Four bosons in a row of four wells, in one dimension

Four bosons (ħ = m = 1) move in the continuum on the whole line, in the potential v(x) = −5 exp(−(x + 4.5)²/0.5625) − 6 exp(−(x + 1.5)²/0.5625) − 6 exp(−(x − 1.5)²/0.5625) − 5 exp(−(x − 4.5)²/0.5625). They have the softened dipolar repulsion w(r) = 2/(r² + 1)^(3/2). E is the lowest level, and E′ the second level.

Bounds, including those on v, orbital energies and Onsager's cost, are rounded outwards (lower ones down, upper ones up). Gaps and the percentage recovered come from the printed numbers.

Cutting the line at ±8 with Neumann conditions can only lower E, and v ≥ −0.001 outside. With one, two, three or four particles out there, their repulsion dropped and the rest bounded as below, the energy is at least −11.120 − 0.001 = −11.121, −7.978 − 2 × 0.001 = −7.980, −4.035 − 3 × 0.001 = −4.038 or −4 × 0.001 = −0.004. So a lower bound for |x| < 8 holds on the whole line, up to −11.121.

Inside the cuts, orbitals 1 to 4 have energies of at least −4.035, −4.019, −3.228, −3.228. Dropping w gives E ≥ −4 × 4.035 = −16.140.

Onsager: w is positive definite, so the four particles with countercharges 0.6, 1.1, 1.1 and 0.6 at −4.5, −1.5, 1.5 and 4.5 have energy ≥ 0, self-terms included. In place of their repulsion, v gains 0.6w(|x + 4.5|) + 1.1w(|x + 1.5|) + 1.1w(|x − 1.5|) + 0.6w(|x − 4.5|), at a cost of ½(4 + 0.6² + 1.1² + 1.1² + 0.6²)w(0) + 2.53w(3) + 1.32w(6) + 0.36w(9) ≤ 7.313. The new levels inside the cuts give E ≥ −4 × 2.153 − 7.313 = −15.925, recovering 11% of w's effect (about 1.88).

A preliminary trial state gives E ≤ −14.25. Bazley's inequality w ≥ P[P(w + c)⁻¹P]⁻¹P − c holds for any projection P and shift c > 0. If P keeps the orbital products with energy under the cutoff −14.25 + 6c, all others stay at or above −14.25, and a finite matrix gives the bound. Projected singly, the pairs in the orbitals (1,1,1,1), even or odd under exchange, would trade means for harmonic means:
pair | number | ⟨w⟩ | 1/⟨1/(w + 0.2)⟩ − 0.2
(1,1) even | 6 | 0.792 | 0.259
First order is about −16.140 + 6 × 0.792 ≈ −11.388. The cutoff −13.05 keeps 34 states and gives −14.278. The best trial state's main configurations in the first eight orbitals have these uncertified weights.
orbitals | energy | in that matrix's lowest state | in the best trial state
(1,1,4,4) | −2 × 4.035 − 2 × 3.228 = −14.526 | 0.2549 | 0.2558
(1,1,3,3) | −2 × 4.035 − 2 × 3.228 = −14.526 | 0.2545 | 0.2554
(2,2,3,3) | −2 × 4.019 − 2 × 3.228 = −14.494 | 0.2436 | 0.2425
(2,2,4,4) | −2 × 4.019 − 2 × 3.228 = −14.494 | 0.2431 | 0.2421
(1,1,1,3) | −3 × 4.035 − 3.228 = −15.333 | 0.0014 | 0.0014
(2,2,2,4) | −3 × 4.019 − 3.228 = −15.285 | 0.0013 | 0.0013
(1,1,2,4) | −2 × 4.035 − 4.019 − 3.228 = −15.317 | 0.0005 | 0.0004
all others | – | 0.0007 | 0.0011

Rayleigh–Ritz with walls at ±8 gives upper bounds, and gaps are relative to w's effect, 1.88.
c | cutoff | Neumann states | lower | upper | gap | time
0.2 | −13.05 | 34 | −14.278 | −14.255 | 1.2% | 80 ms
0.5 | −11.25 | 99 | −14.2605 | −14.2568 | 0.20% | 0.11 s
1 | −8.25 | 357 | −14.25785 | −14.25745 | 0.021% | 0.25 s
1.5 | −5.25 | 983 | −14.257562 | −14.257519 | 0.0023% | 0.96 s
So −14.257562 ≤ E ≤ −14.257519. Removing particles in turn leaves three particles in [−11.11918, −11.11915], costing 3.138339 to 3.138412, then two particles in [−7.97794, −7.97793], costing 3.14121 to 3.14125, then one particle in [−4.03455, −4.03454], costing 3.94338 to 3.94340.

The same method encloses the other states.
state | bound without w (inside the cuts) | main orbitals and weight | lower | upper | minus E
second level | −16.124 | (1,1,1,4), 59% | −13.596 | −13.584 | [0.661519, 0.673562]
third level | −16.108 | (1,1,1,3), 59% | −13.596 | −13.584 | [0.661519, 0.673562]

Other repulsions give:
w | E | E′ − E
0.2/(r² + 1)^(3/2) | [−15.78003, −15.77945] | [0.14706, 0.14844]
0.5/(r² + 1)^(3/2) | [−15.2865, −15.2793] | [0.3428, 0.3599]
1/(r² + 1)^(3/2) | [−14.489, −14.471] | [0.018, 0.048]
3/(r² + 1)^(3/2) | [−14.13313, −14.13242] | [1.35042, 1.38613]